Ising model on the triangular lattice: how to share the energy among clusters

The infinite triangular lattice consists of the integer points (x, y), with metric R² = x² + xy + y². Each site has a spin σ = ±1, and H = Σ J σᵢσⱼ, counting each pair once, with couplings labelled by symmetry class.

class | R² | example | pairs per site
1 | 1 | (0,0) to (1,0) | 3
2 | 3 | (0,0) to (1,1) | 3
3 | 4 | (0,0) to (2,0) | 3
5 | 9 | (0,0) to (3,0) | 3

Bound the ground-state energy per site, E₀, for (J₁, J₂, J₃, J₅) = (5, 1, 1, 1), (6, −2, 2, 1) and (5, 2, 1, 1).

With spatial averages C = ⟨σᵢσⱼ⟩, the energy per site is E = 3J₁C₁ + 3J₂C₂ + 3J₃C₃ + 3J₅C₅. If a cluster's energy ε averages to E over its symmetry images, then E₀ ≥ min ε. Equal shares divide each coefficient by the number of such terms in the cluster. Optimized shares, from a linear program, move weight between terms that are congruent under the lattice's symmetries. Consistent marginals also allow differences of congruent products that are not in H, which average to zero too. Every bound is checked exactly on all states. The clusters need not be nested, and a site's letter also stands for its value.

sites | cluster | terms in C₁, C₂, C₃, C₅ | states up to symmetry
6 | a (1,−1), b (−1,0), c (0,0), d (1,0), e (2,0), f (0,1) | 7, 5, 2, 1 | 30
8 | a (0,0), b (1,0), c (2,0), d (−1,1), e (2,1), f (−1,2), g (0,2), k (1,2) | 8, 7, 6, 1 | 84
10 | a (0,0), b (1,0), c (2,0), d (3,0), e (0,1), f (1,1), g (2,1), k (0,2), l (1,2), m (0,3) | 18, 9, 9, 3 | 208
13 | a (2,−1), b (0,0), c (1,0), d (2,0), e (3,0), f (0,1), g (1,1), k (2,1), l (−1,2), m (0,2), o (1,2), p (2,2), r (0,3) | 24, 18, 15, 6 | 828

The 6-site cluster can be checked by hand. The table below lists its states up to symmetry and a flip of all spins, with their sums of the terms in C₁, C₂, C₃, C₅, and their energies.
For (5, 1, 1, 1), equal shares for (C₁, C₂, C₃, C₅) are (15/7, 3/5, 3/2, 3), which gives ε₁ ≥ −309/35. Adding (3/20)(ab + ae + bf + ef) − (3/5)af − (1/7)(ac + ad + cf + df) − (9/14)(bc + de) + (13/7)cd, which averages to 0, gives ε₁′ ≥ −7.
For (6, −2, 2, 1), equal shares are (18/7, −6/5, 3, 3), which gives ε₂ ≥ −153/7. Adding −(3/10)(ab + ae + bf + ef) + (6/5)af − (11/7)(ac + ad + cf + df) + (3/7)(bc + de) + (38/7)cd, which averages to 0, gives ε₂′ ≥ −11.
For (5, 2, 1, 1), equal shares are (15/7, 6/5, 3/2, 3), which gives ε₃ ≥ −288/35. Adding (3/10)(ab + ae + bf + ef) − (6/5)af − (1/7)(ac + ad + cf + df) − (9/14)(bc + de) + (13/7)cd, which averages to 0, gives ε₃′ ≥ −7.

abcdef | sums of its terms | 70ε₁ | ε₁′ | 35ε₂ | ε₂′ | 70ε₃ | ε₃′
++++++ | 7, 5, 2, 1 | 1680 | 24 | 735 | 21 | 1890 | 27
+++++− | 3, −1, 2, 1 | 828 | 13 | 627 | 23 | 786 | 13
++++−+ | 5, 1, 0, −1 | 582 | 9 | 303 | 9 | 624 | 9
++++−− | 1, −1, 0, −1 | −102 | 1 | 27 | 5 | −144 | 1
+++−++ | −1, 5, 0, 1 | 270 | 2 | −195 | −11 | 480 | 5
+++−+− | −1, −1, 0, 1 | 18 | −1 | 57 | −5 | −24 | −1
+++−−+ | 1, 1, −2, −1 | −228 | −7 | −267 | −11 | −186 | −7
+++−−− | 1, −1, −2, −1 | −312 | −7 | −183 | −11 | −354 | −7
++−+−+ | −3, 1, 2, −1 | −408 | −7 | −207 | −11 | −366 | −7
++−+−− | −3, −1, 2, −1 | −492 | −7 | −123 | −11 | −534 | −7
++−−++ | −5, 5, −2, 1 | −540 | −4 | −765 | −11 | −330 | −1
++−−+− | −1, −1, −2, 1 | −192 | 1 | −153 | −1 | −234 | 1
++−−−+ | −3, 1, 0, −1 | −618 | −7 | −417 | 1 | −576 | −7
+−++−+ | 3, −3, −2, 1 | 324 | 6 | 291 | 9 | 198 | 3
+−+−−+ | −1, −3, 0, 1 | −66 | −4 | 141 | 1 | −192 | −7
+−−−−+ | −1, −3, 2, 1 | 144 | 2 | 351 | 25 | 18 | −1

For (5, 1, 1, 1), take σ = −1 only where x − y ≡ 0, 1 mod 4 (4-site cell). Its moments (C₁, C₂, C₃, C₅) are (−1/3, 1/3, −1/3, −1/3), so E₀ ≤ −6. The table gives a lowest state of each cluster under equal shares, and its lower bounds. Gaps, in brackets, are relative to the ordering energy (a uniformly random configuration’s energy minus this one’s), 6. An entry “same” repeats the bound to its left.

sites | lowest state | equal | optimized | marginals
6 | ++−−−+ | −309/35 (47%) | −7 (17%) | same
8 | ++−−++−− | −155/14 (85%) | −21/2 (75%) | −28/3 (56%)
10 | ++−−−++−−+ | −6 | same | same
13 | ++−+−−−++++−− | −31/5 (3.3%) | −6 | same

So E₀ = −6. On 6 sites equal shares pick ++−−−+, which, averaged over the cluster's symmetries, gives ⟨cd⟩ = 1 but ⟨ac⟩ = −1, although these are congruent. On 8 sites optimized shares still allow ++−−++−+ (1/2) and ++−−+−+− (1/2), which give ⟨ak⟩ = 0 but ⟨ae⟩ = 1/2.

For (6, −2, 2, 1), take σ = −1 only where x − y ≡ 0 mod 3 (3-site √3×√3 cell). Its moments are (−1/3, 1, −1/3, 1), so E₀ ≤ −11. Gaps, in brackets, are relative to the ordering energy, 11.

sites | lowest state | equal | optimized | marginals
6 | ++−−++ | −153/7 (99%) | −11 | same
8 | +−+−−+−+ | −23 (109%) | −63/5 (15%) | −107/9 (8.1%)
10 | ++−+−+++−− | −41/3 (24%) | −11 | same
13 | ++−−+−+−+−−++ | −78/5 (42%) | −11 | same

So E₀ = −11.

For (5, 2, 1, 1), take σ = −1 only where y ≡ 0 mod 2 (2-site cell). Its moments are (−1/3, −1/3, 1, −1/3), so E₀ ≤ −5. Gaps, in brackets, are relative to the ordering energy, 5.

sites | lowest state | equal | optimized | marginals
6 | ++−−−+ | −288/35 (65%) | −7 (40%) | same
8 | ++−−++−− | −149/14 (113%) | −21/2 (110%) | −9 (80%)
10 | ++−+−−−++− | −19/3 (27%) | −5 | same
13 | ++−+−−−++++−− | −31/5 (24%) | −5 | same

So E₀ = −5. On 8 sites optimized shares still allow ++−−++−+ (1/2) and ++−−+−+− (1/2), which give ⟨abfk⟩ = 1/2 but ⟨acdg⟩ = 0.

The linear programs for the two largest clusters took 0.08 s on 10 sites and 0.3 s on 13 sites.